Casimir inequalities for a spin-½ Heisenberg strip with four sites, two triangles and one hexagon per cell

Each cell n ∈ ℤ has spins aₙ, bₙ, cₙ and dₙ of length ½ (ħ = 1), and

H = Σₙ [3 aₙ·bₙ + 6 (aₙ·dₙ + cₙ·bₙ₊₁) + 4 (bₙ·dₙ + cₙ·aₙ₊₁ + bₙ·aₙ₊₁ + dₙ·cₙ₊₁)].

Bound the ground-state energy per cell, e, in exact rationals by adding angular momenta.

Bounds and percentage ranges are rounded outwards (lower ends down, upper ends up), but a fraction's decimal after ≈ is rounded to the nearest. The gap and percentages come from the printed bounds.

Averaged over n, let x = ⟨aₙ·bₙ⟩, y = ⟨aₙ·dₙ + cₙ·bₙ₊₁⟩/2, z = ⟨bₙ·dₙ + cₙ·aₙ₊₁⟩/2, u = ⟨bₙ·aₙ₊₁⟩ and v = ⟨dₙ·cₙ₊₁⟩, so that e = 3x + 12y + 8z + 4u + 4v. A block here is two groups of spins, with one coupling inside each and one between them. The pairs in a group of total length A add up to [A(A + 1) − Σs(s + 1)]/2, and groups of lengths A ≥ B have a scalar product in [−B(A + 1), AB]. A block's lowest level, averaged over its images under the lattice's symmetries, is a linear inequality on the means, and a linear program combines these.

Single bonds give x ≥ −3/4, y ≥ −3/4, z ≥ −3/4, u ≥ −3/4 and v ≥ −3/4, so e ≥ −9/4 − 9 − 6 − 3 − 3 = −93/4 = −23.25.

Blocks of three spins:
- (a₁ + b₁ + d₁)² ≥ 3/4 (spin ½ or more) puts its three pairs' sum at or above (3/4 − 3×3/4)/2, so x + y + z ≥ −3/4 (the last optimum had −9/4).
- d₁·(a₁ + b₁) ≥ −½×(1 + 1), so y + z ≥ −1 (was −3/2).
- a₂·(b₁ + d₂) ≥ −½×(1 + 1), so y + u ≥ −1 (was −3/2).
- d₁·(a₁ + c₂) ≥ −½×(1 + 1), so y + v ≥ −1 (was −3/2).
- d₁·(b₁ + c₂) ≥ −½×(1 + 1), so z + v ≥ −1 (was −3/2).
Then e = 3(x + y + z) + 3(y + z) + 4(y + u) + 2(y + v) + 2(z + v) ≥ −9/4 − 3 − 4 − 2 − 2 = −53/4 = −13.25. An optimal point is x = 1/4, y = −1/2, z = −1/2, u = −1/2, v = −1/2.

Blocks of four spins:
- a₂·(b₁ + c₁ + d₂) ≥ −½×(3/2 + 1), so y + z + u ≥ −5/4 (was −3/2).
Then e = 3(x + y + z) + (y + z) + 4(y + z + u) + 4(y + v) ≥ −9/4 − 1 − 5 − 4 = −49/4 = −12.25. An optimal point is x = 1/4, y = −3/4, z = −1/4, u = −1/4, v = −1/4. Such blocks of five or six gain nothing in x, y, z, u and v alone.

Bring in the uncoupled p = ⟨bₙ·cₙ + dₙ·aₙ₊₁⟩/2, q = ⟨aₙ·cₙ + dₙ·bₙ₊₁⟩/2, r = ⟨cₙ·dₙ₊₁⟩ and t = ⟨bₙ·dₙ₊₁ + cₙ·aₙ₊₂⟩/2, which must cancel in the end:
- With a₁ + c₁ of length 0 or 1, −2 b₁·(a₁ + c₁) + a₁·c₁ is at least 0 − 3/4 = −3/4 or −1 + 1/4 = −3/4, so −2x − 2p + q ≥ −3/4.
- With b₁ + c₁ + d₂ of length ½ or 3/2, 3 a₂·(b₁ + c₁ + d₂) + b₁·c₁ + b₁·d₂ + c₁·d₂ is at least −9/4 − 3/4 = −3 or −15/4 + 3/4 = −3, so 3y + 3z + 3u + p + r + t ≥ −3.
- (c₁ + a₂ + d₂)² ≥ 3/4 (spin ½ or more) puts its three pairs' sum at or above (3/4 − 3×3/4)/2, so y + z + r ≥ −3/4.
- (b₁ + a₂ + d₂)² ≥ 3/4 (spin ½ or more) puts its three pairs' sum at or above (3/4 − 3×3/4)/2, so y + u + t ≥ −3/4.
- With d₁ + c₂ of length 0 or 1, −2 a₂·(d₁ + c₂) + d₁·c₂ is at least 0 − 3/4 = −3/4 or −1 + 1/4 = −3/4, so v − 2p − 2q ≥ −3/4.
- With b₁ + c₁ of length 0 or 1, −2 d₂·(b₁ + c₁) + b₁·c₁ is at least 0 − 3/4 = −3/4 or −1 + 1/4 = −3/4, so p − 2r − 2t ≥ −3/4.
Then e = (17/4)(x + y + z) + (5/8)(−2x − 2p + q) + (59/48)(3y + 3z + 3u + p + r + t) + (1/16)(y + z + r) + (1/4)(y + u) + (1/16)(y + u + t) + (59/16)(y + v) + (5/16)(v − 2p − 2q) + (31/48)(p − 2r − 2t) ≥ −51/16 − 15/32 − 59/16 − 3/64 − 1/4 − 3/64 − 59/16 − 15/64 − 31/64 = −387/32 ≈ −12.0938. An optimal point is x = 7/32, y = −3/4, z = −7/32, u = −1/4, v = −1/4, p = 3/16, q = 1/16, r = 7/32, t = 1/4.

All two-group blocks of up to six among seven consecutive spins (ordered a₁, b₁, c₁, d₁, a₂, …), with 15 unknowns, give e ≥ −911/76 ≈ −11.9868 from 13 inequalities, a separate certificate that is not printed. The uncoupled p, q, r and t were picked with hindsight, by trying subsets of the means in this program's certificate.

From above, take products of blocks in which two groups at full length are coupled to their least total spin. The projection theorem gives the moments, and a bond between blocks has their product. Periods of 1 and 2 cells were searched.
- Single spins, repeated every two cells: point a₁, b₁, c₁, d₂ up and d₁, a₂, b₂, c₂ down. Then x = 1/4, y = −1/4, z = −1/4, u = −1/4 and v = 1/4, so e ≤ −17/4 = −4.25.
- Pairs, repeated every cell: couple a₁ with d₁ to a singlet, so that ⟨a₁·d₁⟩ = −3/4; likewise c₁ with b₂. Then x = 0, y = −3/4, z = 0, u = 0 and v = 0, so e ≤ −9.
- Up to four spins, repeated every cell: couple c₁ + d₂ (spin 1) with a₂ + b₂ (spin 1) to a singlet, so that, for example, ⟨c₁·a₂⟩ = −1/2. Then x = 1/4, y = −1/2, z = −1/2, u = 0 and v = 0, so e ≤ −37/4 = −9.25.

Numerically, weighted clusters of 13 spins certify e ≥ −10.571 (0.9 s for the best cluster tried), and a matrix-product state of bond dimension 32 certifies e ≤ −10.226 (1 s). The gap between the rational bounds −911/76 (from all two-group blocks) and −37/4 is 2.74, about 27% of |e| ≈ 10.226. By the numerical bounds, the rational lower bound's own error is 51 to 65% of that gap.

The matrix-product state has x = 0.1808, y = −0.6171, z = −0.2609, u = −0.1656, v = −0.1536, p = 0.0497, q = −0.0081, r = 0.1890 and t = 0.1133 (uncertified). Its excess over −387/32 is the sum of each inequality's slack times its multiplier:

inequality | slack | multiplier | product
x + y + z ≥ −3/4 | 0.0528 | 17/4 | 0.2244
−2x − 2p + q ≥ −3/4 | 0.2809 | 5/8 | 0.1756
3y + 3z + 3u + p + r + t ≥ −3 | 0.2212 | 59/48 | 0.2719
y + z + r ≥ −3/4 | 0.0610 | 1/16 | 0.0038
y + u ≥ −1 | 0.2173 | 1/4 | 0.0543
y + u + t ≥ −3/4 | 0.0806 | 1/16 | 0.0050
y + v ≥ −1 | 0.2293 | 59/16 | 0.8455
v − 2p − 2q ≥ −3/4 | 0.5132 | 5/16 | 0.1604
p − 2r − 2t ≥ −3/4 | 0.1951 | 31/48 | 0.1260

These products, from the rounded means, add up to 1.8669.

With coupling J on the z, u and v bonds, e = 3x + 12y + 2Jz + Ju + Jv. Keep to coupled pairs. Other blocks then matter too:
- a₁·(b₁ + d₁) ≥ −½×(1 + 1), so x + y ≥ −1.
- d₁·(a₁ + b₁ + c₂) ≥ −½×(3/2 + 1), so y + z + v ≥ −5/4.
- a₂·(b₁ + c₁) ≥ −½×(1 + 1), so z + u ≥ −1.

J | optimal x, y, z, u, v | e ≥
0 to 3/2 | −1/4, −3/4, 1/4, −1/4, −1/4 | −39/4
3/2 to 9/2 | 1/4, −3/4, −1/4, −1/4, −1/4 | −33/4 − J
9/2 to 24 | −1/4, −1/4, −1/4, −3/4, −3/4 | −15/4 − 2J